Exactly solvable pieces for the spin-5/2 Heisenberg model on the hyperhoneycomb lattice, J = (1, 3/4)

Spins 5/2 sit on the infinite hyperhoneycomb lattice (the three-coordinated net (10,3)-b). Its 3D cell has four sites (A1 to A4), and A2(0,1,0) is A2 shifted by (0,1,0) cells. Each cell's six bonds form two symmetry classes:
class 1, J₁ = 1: A1–A4, A2–A3 (making dimers)
class 2, J₂ = 3/4: A1–A2, A1–A2(0,1,0), A3–A4(0,0,−1), A3–A4(1,0,−1) (making chains)
H = Σ J Sᵢ·Sⱼ counts each bond once, with ħ = 1. Bound the ground-state energy per site, e.

Decimal bounds are rounded outwards (lower ones down, upper ones up). Gaps and percentages come from the printed numbers.

Let cₖ be the mean of ⟨S·S⟩ over class k. The classes have 1/2 and 1 bonds per site, so e = (1/2)c₁ + (3/4)c₂. An operator inequality on a small piece, averaged over its symmetry copies, constrains c₁ and c₂ in any state. Minimizing e under such constraints gives a lower bound. A piece's sites are numbered as listed, and a sum of spins shares its letter with its quantum number.

Single bonds allow −35/4 ≤ c₁, c₂ ≤ 25/4, so e ≥ −175/16, with the optimum c = (−35/4, −35/4).

Stars.
(a) On the two-arm star {A1, A2, A4}, K = S₂+S₃ and T = S₁+K give S₁·K = (1/2)T(T+1) − (1/2)K(K+1) − 35/8, with minimum −15 at (K, T) = (5, 5/2) (next −25/2 at (4, 3/2), then −23/2 at (5, 7/2)). Its bonds 1–3 (class 1) and 1–2 (class 2) give c₁ + c₂ ≥ −15, which the last optimum's −35/2 violates.
(b) On the three-arm star {A1, A2, A4, A2(0,1,0)}, K = S₂+S₃+S₄ and T = S₁+K give S₁·K = (1/2)T(T+1) − (1/2)K(K+1) − 35/8, with minimum −85/4 at (K, T) = (15/2, 5) (next −75/4 at (13/2, 4), then −65/4 at (11/2, 3)). Its bonds 1–3 (class 1) and 1–2, 1–4 (class 2) give c₁ + 2c₂ ≥ −85/4, which the last optimum's −105/4 violates.
By (a) and (b), e = (1/4)(c₁ + c₂) + (1/4)(c₁ + 2c₂) ≥ −15/4 − 85/16 = −145/16, now at c = (−35/4, −25/4).

Trial states give upper bounds.
Put A2 and A4 down and A1 and A3 up in every cell. Then 2 of 2 and 4 of 4 bonds are antiparallel, so c = (−25/4, −25/4) and e ≤ −125/16 = −7.8125.
On each antiparallel bond, with i up and j down, now apply exp(−2iθ SˣᵢSʸⱼ), and write s = sin θ, u = cos θ. These gates commute, and a partner of spin S shortens a site's mean spin by u^(2S). Summing 2S over a site's partners gives m = 15. With g = uᵐ⁻¹, a gated bond's ⟨S·S⟩ is multiplied by gᵢgⱼ + s(gᵢ + gⱼ):
  c₁ = −(25/4)u²⁸ − (25/2)su¹⁴
  c₂ = −(25/4)u²⁸ − (25/2)su¹⁴
At s = 0.07, c ≈ (−6.68007, −6.68007) and e ≤ −8.3500.

Each row keeps the pieces above it, except in the last column. Gaps run from the exact fractions above to the −8.3500 of the gated state, relative to its magnitude.
pieces added | inequalities kept for these pieces (the strongest for each left side) | e ≥ | gap | e ≥ from these and single bonds
single bonds | 4 | −10.9375 | 31% | −10.9375
stars | 3 | −9.0625 | 8.5% | −9.0625
Of the inequalities kept in all rows together, one isn't printed above, as no bound in the table needs it.

So −9.0625 ≤ e ≤ −8.3500. The gated state leaves slack 1.6399 in (a) and 1.2098 in (b). Multiplied by 1/4 and 1/4, that is 58% and 42% of the gap of 0.7125. With e ≤ −8.3500, the inequalities above force c₁ ≤ −3.575; c₂ ≤ −5.300.

Varying J₂ alone also uses:
  2c₂ ≥ −15, from equal weights on the two-arm star {A1, A2, A2(0,1,0)}
The bound is then a broken line:
J₂ | optimal c | e ≥
0 to 1 | (−35/4, −25/4) | −35/8 − (25/4)J₂
1 to 2 | (−25/4, −15/2) | −25/8 − (15/2)J₂